A quantum Hall bilayer at total filling 1 of graphene's N = 2 Landau level, with bare Coulomb repulsion

Spin-polarized electrons, half in each of two infinite planes, are confined to graphene's N = 2 Landau level, at total filling ν = 1, with no tunnelling. Lengths are in magnetic lengths ℓ, and energies in e²/ℓ. The pair potential is v(r) = 1/r, with transform v̂(k) = 2π/k. The level's form factor is F = 1 − (3/4)x + (1/16)x², with x = k². Between the layers it is v_o = v(√(r² + d²)), for separations d = 0.4, 1.5 and 3. We bound ε, the least interaction energy per particle less the uniform mean field, in this projected model.

Bounds are rounded outwards: lower ones and their terms down, and upper ones (the trial states' energies) up. Gaps and percentages come from the printed numbers.

A particle has on average aₘ ≥ 0 partners of relative angular momentum m in its own layer, and bₘ ≥ 0 in the other. The guiding centres Rⱼ have three nonnegative structure factors s = ⟨|Σⱼσⱼ exp(ik·Rⱼ)|²⟩/N, averaged over angles. In s₊, σ = 1 and the mean density's peak is removed; in s₋, σ = ±1 by layer; and in sₓ, σ flips the layer. With [f] = ∫s f exp(−x/2) dx, x = k² and Laguerre's Lₘ(x),

aₘ = 1 − 2(−1)ᵐ + ([Lₘ]₊ + [Lₘ]₋)/2, bₘ = 1 + ([Lₘ]₊ − [Lₘ]₋)/2, [Lₘ]ₓ = (−1)ᵐ(2 − bₘ).

The last relation holds because swapping a pair's labels is, by the statistics, swapping its positions. Likewise aₘ = 0 for even m. With U_± = F²(v̂ ± v̂_o)/(8π), ε = ε₀ + ([U₊]₊ + [U₋]₋)/2, where ε₀ = −½∫(U₊ + U₋) exp(−x/2) dx = −0.35495, rounded down. Since s ≥ 0, any W ≤ U has [W] ≤ [U], and any Y ≥ 0 has [Y] ≥ 0. A certificate is a W whose moment the constraints bound from below. Interval arithmetic proves each inequality for all x > 0.

d = 0.4.
W₊ = 0.019255L₀ − 0.00003L₁ + 0.012715L₂ + 0.01015L₃ + 0.004945L₄ + 0.00002L₅ − 0.000025L₆ + 0.00001L₇ = 0.04704 − 0.07565x + 0.07287x²/2 − 0.02998x³/6 + 0.00502x⁴/24 − 0.00008x⁵/120 + 0.000045x⁶/720 − 0.00001x⁷/5040 ≤ U₊
W₋ = 0.019305L₀ + 0.00003L₁ + 0.012795L₂ + 0.01026L₃ + 0.004965L₄ − 0.00002L₅ − 0.000225L₆ + 0.00001L₇ = 0.04712 − 0.07488x + 0.07x²/2 − 0.02577x³/6 + 0.00184x⁴/24 + 0.00116x⁵/120 − 0.000155x⁶/720 − 0.00001x⁷/5040 ≤ U₋
Y = 0.00005L₀ − 0.00006L₁ + 0.00008L₂ − 0.00011L₃ + 0.00002L₄ + 0.00004L₅ + 0.00002L₆ − 0.00001L₇ = 0.00003 − 0.0001x + 0.00036x²/2 − 0.00042x³/6 + 0.00017x⁴/24 + 0.00005x⁵/120 − 0.00005x⁶/720 + 0.00001x⁷/5040 ≥ 0

x | 0.1 | 0.3 | 0.5 | 1 | 1.8 | 4.2 | 8.7 | 10.2
U₊ | 1.274 | 0.502 | 0.254 | 0.041 | 0.006 | 0.193 | 0.070 | 0.002
W₊ | 0.040 | 0.027 | 0.018 | 0.003 | 0.002 | 0.066 | 0.041 | 0.002
U₋ | 0.080 | 0.055 | 0.036 | 0.008 | 0.002 | 0.075 | 0.037 | 0.001
W₋ | 0.040 | 0.028 | 0.018 | 0.003 | 0.002 | 0.067 | 0.037 | −0.001
Y | 0.00002 | 0.00001 | 0.00002 | 0.00005 | 0.0001 | 0.00001 | 0.005 | 0.011

So [W₊]₊ + [W₋]₋ − [Y]ₓ = 0.10598 − 0.09408ν + 0.02041a₃ + 0.00022b₆ + 0.00002a₇ + 0.00001b₇, and ε ≥ −0.35495 + 0.00595 = −0.34900.

d = 1.5.
W₊ = 0.02831L₀ − 0.00001L₁ + 0.01845L₂ + 0.01484L₃ + 0.006885L₄ + 0.000005L₅ − 0.00051L₆ + 0.000005L₇ = 0.067975 − 0.10595x + 0.096785x²/2 − 0.032405x³/6 − 0.000565x⁴/24 + 0.00295x⁵/120 − 0.000475x⁶/720 − 0.000005x⁷/5040 ≤ U₊
W₋ = 0.02833L₀ + 0.00001L₁ + 0.01848L₂ + 0.01488L₃ + 0.006895L₄ − 0.000005L₅ − 0.0005L₆ + 0.000005L₇ = 0.068095 − 0.1062x + 0.097045x²/2 − 0.032585x³/6 − 0.000455x⁴/24 + 0.0029x⁵/120 − 0.000465x⁶/720 − 0.000005x⁷/5040 ≤ U₋
Y = 0.00002L₀ − 0.00002L₁ + 0.00003L₂ − 0.00004L₃ + 0.00001L₄ + 0.00001L₅ + 0.00001L₆ − 0.00001L₇ = 0.00001 + 0.00001x²/2 + 0.00005x³/6 − 0.00014x⁴/24 + 0.00014x⁵/120 − 0.00006x⁶/720 + 0.00001x⁷/5040 ≥ 0

x | 0.5 | 1 | 1.6 | 4.3 | 8.5 | 15.2
U₊ | 0.1953 | 0.0299 | 0.0004 | 0.1440 | 0.0641 | 1.050
W₊ | 0.0264 | 0.0050 | 0.0003 | 0.1017 | 0.0629 | 1.039
U₋ | 0.0949 | 0.0190 | 0.0003 | 0.1317 | 0.0625 | 1.044
W₋ | 0.0264 | 0.0050 | 0.0003 | 0.1018 | 0.0625 | 1.038
Y | 0.00001 | 0.00002 | 0.00003 | 0.00001 | 0.0017 | 0.0099

So [W₊]₊ + [W₋]₋ − [Y]ₓ = 0.15296 − 0.13595ν + 0.02972a₃ + 0.00001a₇ + 0.00001b₇, and ε ≥ −0.3550 + 0.0085 = −0.3465.

d = 3.
W₊ = 0.0288L₀ + 0.01875L₂ + 0.01515L₃ + 0.007L₄ − 0.0005L₆ = 0.0692 − 0.10795x + 0.0987x²/2 − 0.03315x³/6 − 0.0005x⁴/24 + 0.003x⁵/120 − 0.0005x⁶/720 ≤ U₊
W₋ = W₊ ≤ U₋

x | 0.5 | 0.7 | 1 | 1.6 | 4.3 | 8.5 | 15.3
U₊ | 0.1625 | 0.0826 | 0.0256 | 0.0003 | 0.1381 | 0.0633 | 1.104
W₊ | 0.0269 | 0.0159 | 0.0051 | 0.0003 | 0.1035 | 0.0627 | 1.092
U₋ | 0.1277 | 0.0702 | 0.0232 | 0.0003 | 0.1376 | 0.0633 | 1.104

So [W₊]₊ + [W₋]₋ = 0.1556 − 0.1384ν + 0.0303a₃, and ε ≥ −0.3550 + 0.0086 = −0.3464.

Upper bounds come from Hartree–Fock states. In a coherent one every electron is in the layers' even superposition, and in a staggered one each layer has its own shifted copy of the pattern.

State | d = 0.4 | d = 1.5 | d = 3
coherent uniform occupation | −0.3173 | −0.269 | −0.241
staggered stripes | −0.3014 (period 6.6) | −0.297 (period 5.7) | −0.297 (period 5.6)
staggered triangular Wigner crystal | −0.2766 | −0.273 | −0.272
staggered square Wigner crystal | −0.2820 | −0.277 | −0.276
staggered square crystal of 2-particle bubbles | −0.2976 | −0.297 | −0.297

Optimized lower bounds follow, first from the pair constraints up to a given m, and last with one group of them left out.

Constraints | d = 0.4 | d = 1.5 | d = 3 | Time
s ≥ 0 alone | −0.3550 | −0.355 | −0.355 | –
m ≤ 1 | −0.3550 | −0.355 | −0.355 | 0.08 s
m ≤ 3 | −0.3541 | −0.354 | −0.354 | 0.1 s
m ≤ 5 | −0.3500 | −0.349 | −0.349 | 0.2 s
m ≤ 7 | −0.3489 | −0.347 | −0.347 | 0.2 s
m ≤ 11 | −0.3489 | −0.347 | −0.347 | 0.3 s
m ≤ 15 | −0.3489 | −0.347 | −0.347 | 0.5 s
m ≤ 19 | −0.3488 | −0.347 | −0.347 | 0.5 s
m ≤ 19 without the statistics' zeros | −0.3490 | −0.348 | −0.348 | –
m ≤ 18 without aₘ ≥ 0 | −0.3538 | −0.354 | −0.354 | –
m ≤ 19 without bₘ ≥ 0 | −0.3489 | −0.347 | −0.347 | –
m ≤ 19 without sₓ ≥ 0 | −0.3489 | −0.347 | −0.347 | –

With gaps relative to the best trial energy:
At d = 0.4, −0.3488 ≤ ε ≤ −0.3173 (9.9%).
At d = 1.5, −0.3465 ≤ ε ≤ −0.297 (17%), so the coherent uniform state (Halperin's 111) isn't the ground state.
At d = 3, −0.3464 ≤ ε ≤ −0.297 (17%), so the coherent uniform state (Halperin's 111) isn't the ground state.

The first amplitudes at the relaxations' optima are uncertified, and 0 means under 0.0005.

m | 0 | 1 | 2 | 3 | 4 | 5 | 6 | 7
pseudopotential Vₘ in a layer | 0.545 | 0.400 | 0.394 | 0.346 | 0.291 | 0.244 | 0.218 | 0.199
d = 0.4, Vₘ across | 0.474 | 0.380 | 0.352 | 0.314 | 0.274 | 0.240 | 0.216 | 0.198
d = 0.4, aₘ | 0 | 1.64 | 0 | 0 | 0 | 3.97 | 0 | 3.10
d = 0.4, bₘ | 0.01 | 2.26 | 0.39 | 3.36 | 0.27 | 0.41 | 0 | 0.04
d = 1.5, Vₘ across | 0.345 | 0.305 | 0.278 | 0.254 | 0.232 | 0.214 | 0.198 | 0.185
d = 1.5, aₘ | 0 | 1.81 | 0 | 0 | 0 | 3.04 | 0 | 3.78
d = 1.5, bₘ | 0.001 | 2.18 | 0.06 | 3.83 | 0.24 | 0.82 | 0 | 0.08
d = 3, Vₘ across | 0.245 | 0.228 | 0.213 | 0.200 | 0.188 | 0.178 | 0.169 | 0.161
d = 3, aₘ | 0 | 1.83 | 0 | 0 | 0 | 2.97 | 0 | 3.82
d = 3, bₘ | 0.001 | 2.16 | 0.09 | 3.74 | 0.42 | 0.72 | 0 | 0.20